Three charges: a lower bound from the local energy, built term by term

Particles 1, 2 and 3 move with masses 1, 1 and 1 and charges −1, −1 and 2, and their centre of mass is at rest. The distances of 1 and 2 from 3 are a and b, and from each other u. Throughout, ∇² stands for Σ∇ᵢ²/mᵢ and ∇f·∇g for Σ∇ᵢf·∇ᵢg/mᵢ, summed over the moving particles. E is the ground-state energy. In units with ħ = 1, in which the Coulomb energy of unit charges at unit distance is 1,
  H = −∇²/2 + V, with V = −2/a − 2/b + 1/u.
A large variational calculation gives E ≈ −1.47099 (computed), and the continuum starts at −1. The task is to prove a lower bound without a basis set.

Use Hylleraas's coordinates s = a + b, t = a − b and u. Let p = ab, and let c = (a² + b² − u²)/(2ab) be the cosine of the angle at 3. So V = 1/u − 2s/p, and the configurations are |t| ≤ u ≤ s. The lowest state is unique and has no nodes, so it is a function of s, t and u that is even in t. With Δ = ∇²,
  |∇s|² = 4 + 2c, |∇t|² = 4 − 2c, |∇u|² = 2, ∇s·∇t = 0, ∇s·∇u = s(1 − c)/u, ∇t·∇u = t(1 + c)/u, Δs = 4s/p, Δt = −4t/p, Δu = 4/u.

The local energy of φ = exp(−S) is
  W = Hφ/φ = V + ΔS/2 − |∇S|²/2.
For any state ψ of this form, integration by parts gives ⟨ψ|H − W|ψ⟩ = ∫|∇ψ − ψ∇φ/φ|²/2 ≥ 0, so E ≥ inf W (Barta's inequality). Here S must be finite inside the region. It may have cusps, but no kink across a surface, which would add a delta function to W. W is concave in the coefficients of S, so optimizing them is a convex problem with one constraint for each configuration, and only a few constraints are active. Adding a multiple of f to S changes W at the rate Δf/2 − ∇S·∇f. It can raise the best bound by at most its coefficient times the sum of these rates, weighted by the active constraints' Lagrange multipliers. Limits are for ε → 0⁺. Where W diverges, the constraint is that its leading coefficient is not negative, and the rates are those of that coefficient. The rates use the printed coefficients. Multipliers and optimized values are only computed. The multipliers add up to 1, apart from those where W diverges, and negligible ones are left out. “Proved” means that W ≥ the bound, with its denominators cleared, was verified rigorously for all configurations by Bernstein subdivision. Proved bounds are rounded down, and the gaps and their percentages come from the bounds and E as printed.

Start with S = αs + βu, for which
  W = (2β + 1)/u − 2α² − β² − αβs(1 − c)/u + 2(α − 1)s/p − α²c.
With β = 0 and α = 1, E ≥ −3 is proved, which leaves a gap of 1.5 to the computed E.
At the optimum, the active constraints are:
  (1) s = 2/ε, t = 1/ε, u = 1/ε (both far away, in line on the same side of 3): W → −3α² − β², multiplier 1
  (2) s = 2 + ε, t = 2, u = 2 (particle 2 at 3, in line on the same side of 3): εW → 4α − 4, multiplier 1.5

Each new term comes from a scan of simple ones, with constants sized from the variational wave function. Every candidate in turn is added, with all the coefficients roughly optimized, and one is picked by how much of the gap it closes, with a penalty for a long Δf. The other candidates shown are sampled afterwards, favouring those that gain, but leaving out any that beat it or nearly tie. Pairs of the candidates shown are tried too, though some may be skipped. A pair is kept only if it looks clearly better than those tried that include the term picked and have no tiny coefficient. The search also tries dropping a term that it added earlier, or changing any constant in it. These tries are reported only when they are adopted.

Round 1. About 80 candidates are tried for a term γf, including these:
  f = t⁴/(3 + s)³, Δf = 24t²(2 − c)/(3 + s)³ − 16t⁴/(p(3 + s)³) − 12st⁴/(p(3 + s)⁴) + 24t⁴(2 + c)/(3 + s)⁵.
  f = st²/(s² + t²), Δf = 4s(s⁶ − 15s⁴t² + 2s⁴u² − 9s²t⁴ − 8s²t²u² + 7t⁶ + 6t⁴u²)/((s² + t²)³(s² − t²)).
  f = ln(5 + a) + ln(5 + b), Δf = 4/(a(5 + a)) − 2/(5 + a)² + 4/(b(5 + b)) − 2/(5 + b)².
  f = t²/s, Δf = 4(2 − c)/s + 4t²(2 + c)/s³ − 12t²/(sp).
  f = u³/(1 + s)², Δf = 24u/(1 + s)² + 12su(c − 1)/(1 + s)³ − 8su³/(p(1 + s)³) + 12u³(2 + c)/(1 + s)⁴.
  f = t²/u, Δf = −4t²(1 + c)/u³ + 8/u − 8t²/(up) − 4c/u.
  f = u³/(10 + s)², Δf = 24u/(10 + s)² + 12su(c − 1)/(10 + s)³ − 8su³/(p(10 + s)³) + 12u³(2 + c)/(10 + s)⁴.
With all the coefficients optimized again:
  f | rates at (1), (2) | weighted sum | best γ | bound
  t⁴/(3 + s)³ | 1.1, −1.3 | −0.85 | no gain (meaning under about 1% of what is left to gain)
  st²/(s² + t²) | 0.72, −2 | −2.3 | −0.17 | −2.69
  ln(5 + a) + ln(5 + b) | 0, 0.8 | 1.2 | 6.8 | −1.91
  t²/s | 1.5, −12 | −17 | −0.069 | −2.41
  u³/(1 + s)² | 1.5, −2.4 | −2.1 | no gain
  t²/u | 0, −8 | −12 | −0.074 | −2.33
  u³/(10 + s)² | 1.5, −0.037 | 1.4 | no gain
Keep ln(5 + a) + ln(5 + b), so that S = αs + βu + γ(ln(5 + a) + ln(5 + b)).
With γ = 7, β = 0.3 and α = −0.28, E ≥ −1.92 is proved, which leaves a gap of 0.45.
At the optimum, the active constraints are:
  (1) s = 3.09, t = 1.97, u = 2.18 (46° apart as seen from 3): multiplier 0.91
  (2) s = 1/ε + 1.14, t = 1/ε, u = 1/ε + 1.14 (particle 1 far away, in line on opposite sides of 3): multiplier 0.09
Constraint (2) lies on s = 1/ε + ℓ, t = 1/ε, u = 1/ε + ℓ for some ℓ, where
  W → 4(α − 1)/ℓ + 4γ/(ℓ(5 + 0.5ℓ)) − (3γ² + 4γ)/(4(5 + 0.5ℓ)²) − (α + β + 0.5γ/(5 + 0.5ℓ))².

Round 2. About 80 candidates are tried for a term δf, including these:
  f = t²/u.
  f = t²/(1 + u), Δf = 4(2 − c)/(1 + u) − 8t²/(p(1 + u)) − 4t²(2 + c)/(u(1 + u)²) + 4t²/(1 + u)³.
  f = su²/(5 + s² + t²).
  f = u²/(1 + s), Δf = 12/(1 + s) + 4s(c − 1)/(1 + s)² − 4su²/(p(1 + s)²) + 4u²(2 + c)/(1 + s)³.
  f = u², Δf = 12. It makes ε²W → −4δ² at s = 1/ε, t = 0, u = 1/ε, so δ = 0.
  f = u²/(s + u), Δf = 4(3s³ − st² − 2su² − 2t²u − 2u³)/((s + u)²(s² − t²)).
With all the coefficients optimized again:
  f | rates at (1), (2) | weighted sum | best δ | bound
  t²/u | −4.6, 1.8 | −4.0 | −0.078 | −1.69
  t²/(1 + u) | −3.1, 1.8 | −2.7 | −0.084 | −1.77
  su²/(5 + s² + t²) | 0.50, −1.4 | 0.33 | 0.15 | −1.87
  u²/(1 + s) | 1.0, −4.8 | 0.48 | 0.056 | −1.89
  u²/(s + u) | 0.43, −1.5 | 0.26 | 0.84 | −1.80
Keep t²/u, so that S = αs + βu + γ(ln(5 + a) + ln(5 + b)) + δt²/u.
With δ = −0.08, γ = 2, β = 0.2 and α = 0.49, E ≥ −1.7 is proved, which leaves a gap of 0.23.
At the optimum, the active constraints are:
  (1) s = 3.07, t = 1.48, u = 2.14 (70° apart as seen from 3): multiplier 1
  (2) s = ε, t = 0, u = ε (both at 3, in line on opposite sides of 3): εW → 8α + 2β + 8γ/5 + 6δ − 7, multiplier 0.069

Round 3. About 80 candidates are tried for a term ηf, including these:
  f = ln(3 + s − u), Δf = −4/(u(3 + s − u)) + 4s/(p(3 + s − u)) − 2(3 + c)/(3 + s − u)² + 2s(1 − c)/(u(3 + s − u)²).
  f = t², Δf = 8 − 8t²/p − 4c. It makes ε²W → −4η² at s = 2/ε, t = 1/ε, u = 1/ε, so η = 0.
  f = su, Δf = 2s(3 − c)/u + 4su/p. It makes ε²W → −η² at s = 1/ε + 2, t = 0, u = 2, so η = 0.
  f = u²/(s + u).
With all the coefficients optimized again:
  f | rates at (1), (2) | weighted sum | best η | bound
  ln(3 + s − u) | −0.26, 2 | −0.12 | −0.63 | −1.639
  u²/(s + u) | 0.19, −0.5 | 0.16 | 0.67 | −1.612
Keep u²/(s + u), so that S = αs + βu + γ(ln(5 + a) + ln(5 + b)) + δt²/u + ηu²/(s + u).
With η = 0.7, δ = −0.054, γ = 4, β = −0.3 and α = 0.29, E ≥ −1.62 is proved, which leaves a gap of 0.15.
At the optimum, the active constraints are:
  (1) s = 3.29, t = 0.99, u = 1.86 (60° apart as seen from 3): multiplier 0.83
  (2) s = 1.8, t = 1.3, u = 1.8 (in line on opposite sides of 3): multiplier 0.17

Round 4. About 80 candidates are tried for a term ζf, including these:
  f = u²/(3 + s), Δf = 12/(3 + s) + 4s(c − 1)/(3 + s)² − 4su²/(p(3 + s)²) + 4u²(2 + c)/(3 + s)³.
  f = t²/(3 + u)², Δf = 4(2 − c)/(3 + u)² − 8t²/(p(3 + u)²) − 8t²(2 + c)/(u(3 + u)³) + 12t²/(3 + u)⁴.
  f = u³/s², Δf = 12u(1 + c)/s² + 12u³(2 + c)/s⁴ − 8u³/(s²p).
  f = u/(3 + s)², Δf = 4/(u(3 + s)²) + 4s(c − 1)/(u(3 + s)³) − 8su/(p(3 + s)³) + 12u(2 + c)/(3 + s)⁴.
  f = u/(1 + s)², Δf = 4/(u(1 + s)²) + 4s(c − 1)/(u(1 + s)³) − 8su/(p(1 + s)³) + 12u(2 + c)/(1 + s)⁴.
  f = su²/(5 + s² + t²).
With all the coefficients optimized again:
  f | rates at (1), (2) | weighted sum | best ζ | bound
  u²/(3 + s) | 0.54, −1.6 | 0.18 | 0.013 | −1.610
  t²/(3 + u)² | 0.057, −0.34 | −0.010 | no gain
  u³/s² | 2.0, −17 | −1.2 | −0.017 | −1.601
  u/(3 + s)² | 0.037, −0.29 | −0.019 | −0.41 | −1.606
  u/(1 + s)² | 0.14, −1.3 | −0.10 | −0.067 | −1.607
  su²/(5 + s² + t²) | 0.35, 1.4 | 0.53 | 0.091 | −1.575
Keep su²/(5 + s² + t²), so that S = αs + βu + γ(ln(5 + a) + ln(5 + b)) + δt²/u + ηu²/(s + u) + ζsu²/(5 + s² + t²).
With ζ = 0.09, η = 0.75, δ = −0.055, γ = 3.6, β = −0.41 and α = 0.361, E ≥ −1.58 is proved, which leaves a gap of 0.11.
At the optimum, the active constraints are:
  (1) s = 3.03, t = 1.27, u = 2.15 (78° apart as seen from 3): multiplier 0.74
  (2) s = 3.9, t = 0, u = 1.2 (36° apart as seen from 3): multiplier 0.18
  (3) s = 2.5, t = 0, u = 2.5 (in line on opposite sides of 3): multiplier 0.07
  (4) s = 0.37, t = 0.25, u = 0.37 (in line on opposite sides of 3): multiplier 0.01
  (5) s = ε + ε², t = ε, u = ε (both at 3, in line on the same side of 3): ε²W → 4α + 4γ/5 − 8δ − η − 4, multiplier 0.088
Constraint (3) lies on s = u, t = 0, where
  W = (16α + 4β + 12δ − η − 14)/(2u) + 8γ/(u(5 + 0.5u)) − 2γ/(5 + 0.5u)² + 18ζu/(5 + u²) − 36ζu³/(5 + u²)² + 8ζu⁵/(5 + u²)³ − (α + β + 0.5η + γ/(5 + 0.5u) + 3ζu²/(5 + u²) − 2ζu⁴/(5 + u²)²)².

Round 5. About 80 candidates are tried for a term κf, including these:
  f = s²/(3 + s), Δf = 4(2 + c)/(3 + s) + 8s²/(p(3 + s)) − 8s(2 + c)/(3 + s)² − 4s³/(p(3 + s)²) + 4s²(2 + c)/(3 + s)³.
  f = u²/(1 + s).
  f = ln(1 + s), Δf = 4s/(p(1 + s)) − 2(2 + c)/(1 + s)².
  f = ln(10 + a²) + ln(10 + b²), Δf = 12/(10 + a²) − 8a²/(10 + a²)² + 12/(10 + b²) − 8b²/(10 + b²)².
  f = t²/(1 + s), Δf = 4(2 − c)/(1 + s) − 8t²/(p(1 + s)) − 4st²/(p(1 + s)²) + 4t²(2 + c)/(1 + s)³.
  f = su²/(50 + s² + t²).
With all the coefficients optimized again:
  f | rates at (1), (2), (3), (4), (5) | weighted sum | best κ | bound
  s²/(3 + s) | −0.16, −2.0, 0.96, 8.3, 0 | −0.33 | −0.12 | −1.563
  u²/(1 + s) | 0.42, 1.2, −2.3, −0.19, 0 | 0.36 | 0.031 | −1.566
  ln(1 + s) | −0.25, −0.65, 0.26, 27, 4 | 0.34 | 0.14 | −1.561
  ln(10 + a²) + ln(10 + b²) | 0.039, −0.61, 0.51, 1.1, 0 | −0.034 | −0.20 | −1.571
  t²/(1 + s) | 0.42, 0.49, 1.7, −6.4, 0 | 0.45 | 0.016 | −1.572
  su²/(50 + s² + t²) | 0.037, 0.26, 0.012, 0.16, 0 | 0.077 | 0.053 | −1.572
Keep ln(1 + s), so that S = αs + βu + γ(ln(5 + a) + ln(5 + b)) + δt²/u + ηu²/(s + u) + ζsu²/(5 + s² + t²) + κ ln(1 + s).
With κ = 0.14, ζ = 0.14, η = 0.62, δ = −0.07, γ = 1.8, β = −0.37 and α = 0.586, E ≥ −1.563 is proved, which leaves a gap of 0.092.
At the optimum, the active constraints are:
  (1) s = 3.07, t = 1.54, u = 2.22 (74° apart as seen from 3): multiplier 0.76
  (2) s = 2.9, t = 0, u = 2.9 (in line on opposite sides of 3): multiplier 0.11
  (3) s = 5.5, t = 0, u = 1.1 (23° apart as seen from 3): multiplier 0.11
  (4) s = 0.4, t = 0, u = 0.4 (in line on opposite sides of 3): multiplier 0.02
  (5) s = 1/ε + ε, t = 1/ε, u = 1/ε (particle 2 at 3, particle 1 far away, in line on the same side of 3): εW → 4α + 4γ/5 − 8δ + 2ζ − η − 4, multiplier 0.044

Round 6. About 70 candidates are tried for a term νf, including these:
  f = u²/(1 + s)², Δf = 12/(1 + s)² + 8s(c − 1)/(1 + s)³ − 8su²/(p(1 + s)³) + 12u²(2 + c)/(1 + s)⁴.
  f = a²/(0.5 + a) + b²/(0.5 + b), Δf = 12/(0.5 + a) − 12a/(0.5 + a)² + 4a²/(0.5 + a)³ + 12/(0.5 + b) − 12b/(0.5 + b)² + 4b²/(0.5 + b)³.
  f = u². It makes ε²W → −4ν² at s = 1/ε, t = 0, u = 1/ε, so ν = 0.
  f = t²/s.
  f = u²/(3 + u), Δf = 12/(3 + u) − 12u/(3 + u)² + 4u²/(3 + u)³.
  f = su²/(50 + s² + t²).
With all the coefficients optimized again:
  f | rates at (1), (2), (3), (4), (5) | weighted sum | best ν | bound
  u²/(1 + s)² | 0.24, −0.76, 0.17, −0.76, 0 | 0.10 | 0.11 | −1.554
  a²/(0.5 + a) + b²/(0.5 + b) | −0.071, 0.85, −3.2, 12, 0 | −0.072 | no gain
  t²/s | 0.18, 2.1, 0.39, 15, −12 | 0.18 | no gain
  u²/(3 + u) | 0.041, −0.88, 1.1, 1.1, 0 | 0.077 | 0.16 | −1.553
  su²/(50 + s² + t²) | 0.058, −0.13, 0.38, 0.12, 2 | 0.16 | 0.14 | −1.545
Keep su²/(50 + s² + t²), so that S = αs + βu + γ(ln(5 + a) + ln(5 + b)) + δt²/u + ηu²/(s + u) + ζsu²/(5 + s² + t²) + κ ln(1 + s) + νsu²/(50 + s² + t²).
With ν = 0.14, κ = 0.25, ζ = 0.14, η = 0.59, δ = −0.08, γ = 1.06, β = −0.387 and α = 0.657, E ≥ −1.548 is proved, which leaves a gap of 0.077.

So far, S = 0.657s − 0.387u + 1.06(ln(5 + a) + ln(5 + b)) − 0.08t²/u + 0.59u²/(s + u) + 0.14su²/(5 + s² + t²) + 0.25 ln(1 + s) + 0.14su²/(50 + s² + t²)
gives E ≥ −1.548. The gap is 5.0% of the first one, and 16% of the binding energy. Optimized, all the terms give −1.545, and leaving out one that was added earlier would give:
  without ln(5 + a) + ln(5 + b): −1.606
  without t²/u: −1.74
  without u²/(s + u): −1.627
  without su²/(5 + s² + t²): −1.589
  without ln(1 + s): −1.572

The search went further. Those steps are left out, as each gained little or was not proved, but they did lead to a better bound. The best one proved is E ≥ −1.539, which leaves a gap of 0.068, and comes from
  S = 0.6515s − 0.389u + 1.16(ln(5 + a) + ln(5 + b)) − 0.068t²/u + 0.6u²/(s + u) + 0.13su²/(5 + s² + t²) + 0.22 ln(1 + s) + 0.15su²/(50 + s² + t²) − 0.027st²/(5 + s² + t²).